Rydberg blockade on a king's graph with vacancies (19 atoms), at detuning Δ = 0

19 atoms sit on a square grid of spacing 1 (dots are empty):
  1  2  3  4  5
  6  7  8  9 10
  . 11 12 13 14
 15 16 17 18 19
A radius of 1.6 blockades 50 pairs. No such pair may be doubly excited. In units of half the Rabi frequency, H = −Σ σˣᵢ − Δk on the allowed configurations, where k counts excited atoms and Δ = 0. Bound the lowest energy E₀.

Bounds, including those on Hψ/ψ, ⟨k⟩ and the cliques' levels, are rounded outwards (lower ones down, upper ones up). Widths come from the printed bounds.

Keeping the blockade only inside the cliques {1,2,6,7}, {3,4,8,9}, {5,10}, {11,12,16,17}, {13,14,18,19}, {15} enlarges the space, which can only lower the energy. Each clique is then a superatom whose drive grows as √size, with lowest level −√4 = −2, −√2 > −1.415 and −√1 = −1, so E₀ ≥ −4×2 − 1.415 − 1 = −10.415.

Off-diagonal elements are ≤ 0, so E₀ ≥ min Hψ/ψ for any ψ > 0 (Barta). The N(k) configurations with k excitations leave at most F(k) atoms free to be excited. Take ψ = 0.55ᵏ. Then Hψ/ψ (last column) is lowest for an excited set that leaves the most free:
k | N | such a set | its free atoms | F | −k/0.55 − 0.55F ≥
0 | 1 | {} | {1…19} | 19 | −10.45
1 | 19 | {15} | {1…10,12,13,14,17,18,19} | 16 | −10.62
2 | 121 | {1,15} | {3,4,5,8,9,10,12,13,14,17,18,19} | 12 | −10.24
3 | 323 | {15,17,19} | {1…10} | 10 | −10.96
4 | 360 | {1,3,5,15} | {12,13,14,17,18,19} | 6 | −10.58
5 | 140 | {1,3,5,12,15} | {14,19} | 2 | −10.2
6 | 18 | {1,3,5,12,14,15} | {} | 0 | −10.91
So this ψ gives E₀ ≥ −10.96. From above, ψ = 0.5ᵏ weights the rows by N×0.25ᵏ ≈ 1, 4.75, 7.56, 5.05, 1.41, 0.137, 0.00439. The unrounded weights give ⟨k⟩ ≥ 2.077, so E₀ ≤ −(2/0.5)⟨k⟩ ≤ −8.30.

Now let ψ be any function of k. Barta gives E₀ ≥ −10.59 if every ratio r(k) = ψ(k+1)/ψ(k) has F(k)r(k) ≤ 10.59 − k/r(k−1). Rounding each down:
  r(0) = 10.59/19 → 0.5573
  r(1) = (10.59 − 1/0.5573)/16 → 0.5497
  r(2) = (10.59 − 2/0.5497)/12 → 0.5793
  r(3) = (10.59 − 3/0.5793)/10 → 0.5411
  r(4) = (10.59 − 4/0.5411)/6 → 0.5329
  r(5) = (10.59 − 5/0.5329)/2 → 0.6036
and finally 10.59 − 6/0.6036 ≈ 0.65 ≥ 0. This is a tridiagonal eigenproblem with squared off-diagonals (k+1)F(k) = 19, 32, 36, 40, 30, 12. Rayleigh's upper bound replaces F(k) by its mean (k+1)N(k+1)/N(k), giving 19, 2²×121/19 ≈ 25.5, 3²×323/121 ≈ 24.0, 4²×360/323 ≈ 17.8, 5²×140/360 ≈ 9.72, 6²×18/140 ≈ 4.63.

Barta's and Rayleigh's bounds, each optimized separately, with parameters counted after symmetry and widths relative to the 8.6207 that driving provably gains:
  ψ(k), from the two tridiagonal eigenvalues (6 parameters): [−10.5839, −8.3353], 26%
  a factor per excited atom (19 parameters): [−9.8590, −8.5891], 15%
  × a function of k (24 parameters): [−9.3855, −8.5968], 9.1%
  × a factor per free atom (39 parameters, 0.4 s): [−8.7724, −8.6189], 1.8%
  × pair factors at distance 2 in the blockade graph (92 parameters, 1 s): [−8.7074, −8.6196], 1.0%
  eigenvector (all 982 configurations): [−8.6208, −8.6207]

Elsewhere ψ(k) gives [−4.06, −3.68] at Δ = −4, [−17.82, −14.59] at Δ = 2 and [−120.61, −120.23] at Δ = 20. For large Δ the ends approach −6Δ − 12/Δ and −6Δ − 4.63/Δ.